The order of the low levels of LiHeH⁴⁺ (triangle with sides R and 3R/2 at 90°, R = 1.25 bohr)

Two electrons move in the continuum around fixed nuclei: He is a distance R from Li and H is 3R/2 from it, at an angle of 90°, where R = 1.25. In atomic units Ĥ = h₁ + h₂ + 1/r₁₂, with h = −∇²/2 − 2/r_He − 3/r_Li − 1/r_H. Energies omit the nuclear repulsion, 6/1.25 + 3/1.875 + 2/2.253 ≈ 7.288. The point group is Cs, with He at (0.89, 0, 0), Li at (−0.28, −0.44, 0) and H at (−0.94, 1.32, 0). Levels are numbered 1¹A′, 2¹A′, … in each sector. How much of their order can be proved?

Bounds are rounded outwards (lower ones down, upper ones up). Gaps come from the printed numbers.

The states of h below −1.44 are counted by the eigenvalues above 1 of its Birman–Schwinger kernel. Expanding that in 1518 Sturmians, with a bound on the rest, shows that eigenvalue number 14 is at most 0.963, so there are only 13: 9×a′ + 4×a″. Gaussian orbitals |i⟩ approximate those, and 6×a′ + 2×a″ more allow for correlation. Bounds on their residuals prove h ≥ Σ eᵢ|i⟩⟨i| − 1.44(1 − P), where P projects on all 21. These are the main ones used below, with their radius about the centre of charge, their mean inverse distance from each kind of centre (which shows where they sit) and their e:

orbital | √⟨r²⟩ | ⟨1/r_He⟩ | ⟨1/r_Li⟩ | ⟨1/r_H⟩ | e
1a′ | 0.743 | 0.91 | 2.89 | 0.53 | −6.712
2a′ | 1.10 | 2.10 | 1.08 | 0.46 | −4.487
3a′ | 1.43 | 0.66 | 0.83 | 0.99 | −3.176
1a″ | 1.41 | 0.75 | 0.90 | 0.49 | −2.894
4a′ | 1.9 | 0.59 | 0.85 | 0.51 | −2.541

Without repulsion a configuration has its bare energy, the sum of its e. A state with an electron outside P is only known to lie above −6.712 − 1.44 = −8.152, a ceiling on every bound from these orbitals. Bazley's projection restores part of the repulsion: by Cauchy–Schwarz, 1/r₁₂ is at least the operator that is (Q r₁₂ Q)⁻¹ on a set Q of configurations and 0 elsewhere, so that replacement lowers every level. Here Q holds all 441 products, and the true Ĥ in the same space gives upper bounds (14 s). Each gap is relative to the level's distance below the one-electron ion at −6.709.

level | leading configuration (uncertified) | its bare energy | lower | upper | gap
1¹A′ | (1a′)² 94% | −6.712 − 6.712 = −13.424 | −11.924 | −11.793 | 2.6%
1³A′ | 1a′ 2a′ over 99% | −6.712 − 4.487 = −11.199 | −10.427 | −10.410 | 0.46%
2¹A′ | 1a′ 2a′ 93% | −6.712 − 4.487 = −11.199 | −10.173 | −10.086 | 2.6%
2³A′ | 1a′ 3a′ 97% | −6.712 − 3.176 = −9.888 | −9.213 | −9.195 | 0.72%
3¹A′ | 1a′ 3a′ 93% | −6.712 − 3.176 = −9.888 | −9.149 | −9.111 | 1.6%
1³A″ | 1a′ 1a″ 97% | −6.712 − 2.894 = −9.606 | −8.875 | −8.851 | 1.1%
1¹A″ | 1a′ 1a″ 93% | −6.712 − 2.894 = −9.606 | −8.798 | −8.753 | 2.2%
3³A′ | 1a′ 4a′ 97% | −6.712 − 2.541 = −9.253 | −8.617 | −8.584 | 1.8%
4¹A′ | 1a′ 4a′ 92% | −6.712 − 2.541 = −9.253 | −8.553 | −8.481 | 4.1%

The same calculation puts every other level at −8.262 or above, so exactly 5·1 + 4·3 = 17 states lie lower, counting each level's spin and spatial degeneracy. The proved order is 1¹A′ < 1³A′ < 2¹A′ < 2³A′ < 3¹A′ < 1³A″ < 1¹A″ < 3³A′ < 4¹A′.

Separate Temple–Lehmann bounds with correlated Gaussians narrow 1¹A′ to [−11.8030328, −11.8029934], 1³A′ to [−10.4121556, −10.4120555] and 1³A″ to [−8.856342, −8.855440].

Where one configuration makes up at least half of both a triplet and a singlet of the same symmetry, the best of these enclosures test Hund's rule. The means are those of the pure configuration in each spin:

configuration | levels | ⟨r₁₂⟩ | ⟨1/r₁₂⟩ | singlet − triplet | lower level
1a′ 2a′ | 1³A′, 2¹A′ | 1.41, 1.21 | 0.802, 1.14 | [0.2390555, 0.3261556] | triplet
1a′ 3a′ | 2³A′, 3¹A′ | 1.61, 1.51 | 0.729, 0.859 | [0.046, 0.102] | triplet
1a′ 1a″ | 1³A″, 1¹A″ | 1.49, 1.37 | 0.791, 0.945 | [0.057440, 0.103342] | triplet
1a′ 4a′ | 3³A′, 4¹A′ | 1.73, 1.67 | 0.685, 0.826 | [0.031, 0.136] | triplet